The best order of 5 unequal screened charges in a linear harmonic trap

5 classical particles move on the x axis: 1 of kind A (charge q = 1, trap energy 0.5x² + 0.1x), 1 of kind B (charge q = 1, trap energy 0.5x²), 2 of kind C (charge q = 3, trap energy 1.5x² − 1.5x) and 1 of kind D (charge q = 4, trap energy 2x²). A pair at distance r adds qq′ exp(−r)/r. Find the order in the ground state, and enclose its energy E₀.

Bounds, including the cost of other orders, are rounded outwards (lower ones down, upper ones up), and the closest rival's energy down and its slack up. Percentages come from the printed bounds.

In a fixed order each pair energy is convex in x′ − x, so it lies above its tangent at trial positions, a constant force qq′ e⁻ʳ(1 + r)/r². The particles then decouple. With G the net force on one from the others and the linear term, minimizing kx²/2 − Gx, where k = q, gives E ≥ E_trial − Σ (kx − G)²/(2k) for that whole order. Take ABDCC at −2.24, −1.5, −0.47, 0.81, 2.03. For each later particle, a row gives the distance, the pair energy and the force on that particle.
A₁ | 0.74, 0.64475, 1.516 | 1.77, 0.38493, 0.602 | 3.05, 0.04658, 0.062 | 4.27, 0.00982, 0.012
B₂ | 1.03, 1.38643, 2.732 | 2.31, 0.12891, 0.185 | 3.53, 0.02491, 0.032
D₃ | 1.28, 2.6066, 4.643 | 2.5, 0.39401, 0.552
C₄ | 1.22, 2.17793, 3.963
particle | G | kx | slack
A₁ | −2.292 | −2.24 | 0.0014
B₂ | −1.433 | −1.5 | 0.0022
D₃ | −1.861 | −1.88 | 4.5×10⁻⁵
C₄ | 2.427 | 2.43 | 1.5×10⁻⁶
C₅ | 6.059 | 6.09 | 0.00016
The rows' pair energies sum to 1.08608 + 1.54025 + 3.00061 + 2.17793, and the trap adds 6.75710. The minimum for ABDCC is therefore in [14.5581, 14.5620].

trial for ABDCC | lower | upper | gap/E₀
equal spacing 1.1 from −2.5, matched to the equilibrium | 11.1 | 15.3 | 29%
equilibrium rounded to 0.1 | 14.42 | 14.59 | 1.2%
equilibrium rounded to 0.01 | 14.5581 | 14.5620 | 0.027%
equilibrium rounded to 0.001 | 14.561623 | 14.561652 | 0.00020%

The closest rival, BADCC, taken at −2.23, −1.5, −0.47, 0.81, 2.03, has the unbalanced forces −0.023, 0.015, 0.031, −0.003, −0.031, so it can't go below its energy less its slack, 14.6358 − 0.0007 = 14.6351. Certifying all 60 orders at their equilibria, in interval arithmetic, took 0.07 s. The table has the lowest 14 and the highest two.
rank | order | spacings | E, at least
1 | ABDCC | 0.75, 1.03, 1.28, 1.22 | 14.561647
2 | BADCC | 0.73, 1.03, 1.28, 1.22 | 14.6357
3 | ADBCC | 1.20, 0.93, 0.85, 1.20 | 14.938
4 | BDACC | 1.18, 0.92, 0.85, 1.20 | 15.150
5 | ADCBC | 1.20, 1.27, 0.81, 0.89 | 15.512
6 | ADCCB | 1.21, 1.28, 1.14, 0.99 | 15.62
7 | BDCAC | 1.19, 1.26, 0.80, 0.90 | 15.83
8 | DABCC | 0.92, 0.55, 0.82, 1.20 | 16.01
9 | DBACC | 0.92, 0.55, 0.82, 1.20 | 16.07
10 | BDCCA | 1.19, 1.28, 1.13, 0.98 | 16.08
11 | DACBC | 0.94, 0.84, 0.80, 0.89 | 16.46
12 | DACCB | 0.95, 0.85, 1.13, 0.99 | 16.56
13 | DBCAC | 0.95, 0.83, 0.79, 0.89 | 16.63
14 | ABCDC | 0.75, 0.93, 1.17, 1.36 | 16.63
59 | CCABD | 1.11, 0.71, 0.50, 0.86 | 23.18
60 | CCBAD | 1.11, 0.71, 0.49, 0.86 | 23.23
The first equilibrium's energy is at most 14.561648. So 14.561647 ≤ E₀ ≤ 14.561648, and the ground state is ABDCC. Any other order costs at least 0.074 more, about 0.51% of E₀.